Weighted Anderson clusters for the spin-½ Heisenberg tetramerized chain

Each cell n ∈ ℤ has spins aₙ, bₙ, cₙ and dₙ of length ½ (ħ = 1), and

H = Σₙ [aₙ·bₙ + bₙ·cₙ + cₙ·dₙ + 0.75 dₙ·aₙ₊₁].

Bound the ground-state energy per cell, e, by sharing each coupling among its copies in a finite cluster, equally and then optimally.

Gaps and percentage ranges come from the printed, rounded bounds, and the ranges are rounded outwards (lower ends down, upper ends up).

If the translates of K add up to H, then e is at least K's lowest level. All bounds are verified and rounded outwards. On the consecutive sites a₁, b₁, c₁, d₁, a₂ (written a₁…a₂), equal shares give

K = a₁·b₁ + b₁·c₁ + c₁·d₁ + (3/4) d₁·a₂.

The sectors of K begin at −1.7941 for total spin ½ (5 multiplets), −0.824 for 3/2 (4) and 0.9375 for 5/2 (1). So e ≥ −1.795.

On a₁…b₂, equal shares give

K = (1/2) (a₁·b₁ + a₂·b₂) + b₁·c₁ + c₁·d₁ + (3/4) d₁·a₂.

The sectors of K begin at −1.7804 for total spin 0 (5 multiplets), −1.563 for 1 (9), −0.731 for 2 (5) and 0.9375 for 3 (1). So e ≥ −1.781.

The lowest multiplet has ⟨a₁·b₁⟩ = −0.565 and ⟨a₂·b₂⟩ = −0.614. To first order, moving part of a positive coupling to a copy with a higher mean raises the level. Optimizing and rounding gives

K = (2/3) a₁·b₁ + (1/3) a₂·b₂ + b₁·c₁ + c₁·d₁ + 0.75 d₁·a₂.

The sectors of K begin at −1.7762 for total spin 0, −1.587 for 1, −0.750 for 2 and 0.9375 for 3. So e ≥ −1.777.

Matrix-product states of bond dimension χ give e ≤ −1.621 (χ = 2), −1.6922 (χ = 4), −1.6950 (χ = 8) and −1.69509 (χ = 32 to 48). For 13 of the 36 clusters tried, picked by their results, the table has the lower bound with equal shares, that level's total spin, and the bound with optimized shares. A gap is the distance to −1.69509 as a fraction of |e| ≈ 1.69509.

cluster | spins | states | equal shares | total spin | gap | optimized | gap | time
a₁…a₂ | 5 | 32 | −1.795 | ½ | 5.9% | −1.795 | 5.9% | 0.01 s
d₁…a₃ | 6 | 64 | −1.764 | 0 | 4.1% | −1.764 | 4.1% | 0.01 s
a₁…c₂ | 7 | 128 | −1.787 | ½ | 5.4% | −1.727 | 1.9% | 0.02 s
a₁…d₂ | 8 | 256 | −1.786 | 0 | 5.4% | −1.727 | 1.9% | 0.02 s
a₁…a₃ | 9 | 512 | −1.753 | ½ | 3.4% | −1.711 | 0.94% | 0.05 s
a₁…b₃ | 10 | 1024 | −1.747 | 0 | 3.1% | −1.711 | 0.94% | 0.09 s
b₁…c₃ | 10 | 1024 | −1.742 | 0 | 2.8% | −1.713 | 1.1% | 0.1 s
c₁…d₃ | 10 | 1024 | −1.747 | 0 | 3.1% | −1.711 | 0.94% | 0.1 s
d₁…a₄ | 10 | 1024 | −1.731 | 0 | 2.1% | −1.711 | 0.94% | 0.09 s
a₁…c₃ | 11 | 2048 | −1.753 | ½ | 3.4% | −1.7040 | 0.53% | 0.2 s
a₁…d₃ | 12 | 4096 | −1.744 | 0 | 2.9% | −1.7040 | 0.53% | 0.3 s
a₁…a₄ | 13 | 8192 | −1.735 | ½ | 2.4% | −1.7001 | 0.30% | 0.5 s
d₁…a₅ | 14 | 16384 | −1.720 | 0 | 1.5% | −1.7000 | 0.29% | 2 s

So −1.7000 ≤ e ≤ −1.69509. The lower bound comes from the row d₁…a₅, by a separate certificate that is not printed. Optimized, a₁…a₃ already beats the −1.720 of 14 spins with equal shares. On a₁…c₃ optimizing gains 0.0490. With the rest kept equal, reweighting aₙ·bₙ, bₙ·cₙ and cₙ·dₙ alone recovers 99.8% of the unrounded gain; dₙ·aₙ₊₁ alone, 6% (separate gains need not add up).

On d₁…a₅, the rounded shares below, listed from left to right, prove e ≥ −1.7001. This cluster's −1.7000 in the table above uses the shares before rounding. At the optimum, some state of the lowest level gives all copies of a term one mean. The means are uncertified.

term | copies' means at equal shares | new shares | common mean at the optimum | trial state
aₙ·bₙ | −0.52, −0.60, −0.57 | 0.12, 0.54, 0.34 | −0.588 | −0.609
bₙ·cₙ | −0.36, −0.32, −0.36 | 0.23, 0.54, 0.23 | −0.321 | −0.297
cₙ·dₙ | −0.57, −0.60, −0.52 | 0.34, 0.54, 0.12 | −0.588 | −0.609
dₙ·aₙ₊₁ | −0.43, −0.24, −0.24, −0.43 | 0.04, 0.34, 0.33, 0.04 | −0.271 | −0.239

The classical energy is −0.9375, so fluctuations deepen it by 80.8 to 81.4%. Linear spin-wave theory gives −1.6238, above [−1.7000, −1.69509].

With coupling J on dₙ·aₙ₊₁, the cluster a₁…b₂ has these rounded best shares. The upper bounds use χ ≤ 16.

J | equal-share bound | shares of aₙ·bₙ | e ≥ | e ≤
0.375 | −1.688 | 1, 0 | −1.657 | −1.633
1.125 | −1.941 | 0.45, 0.55 | −1.941 | −1.838
1.5 | −2.150 | 0.3, 0.7 | −2.142 | −2.068
2.25 | −2.636 | 0.25, 0.75 | −2.614 | −2.576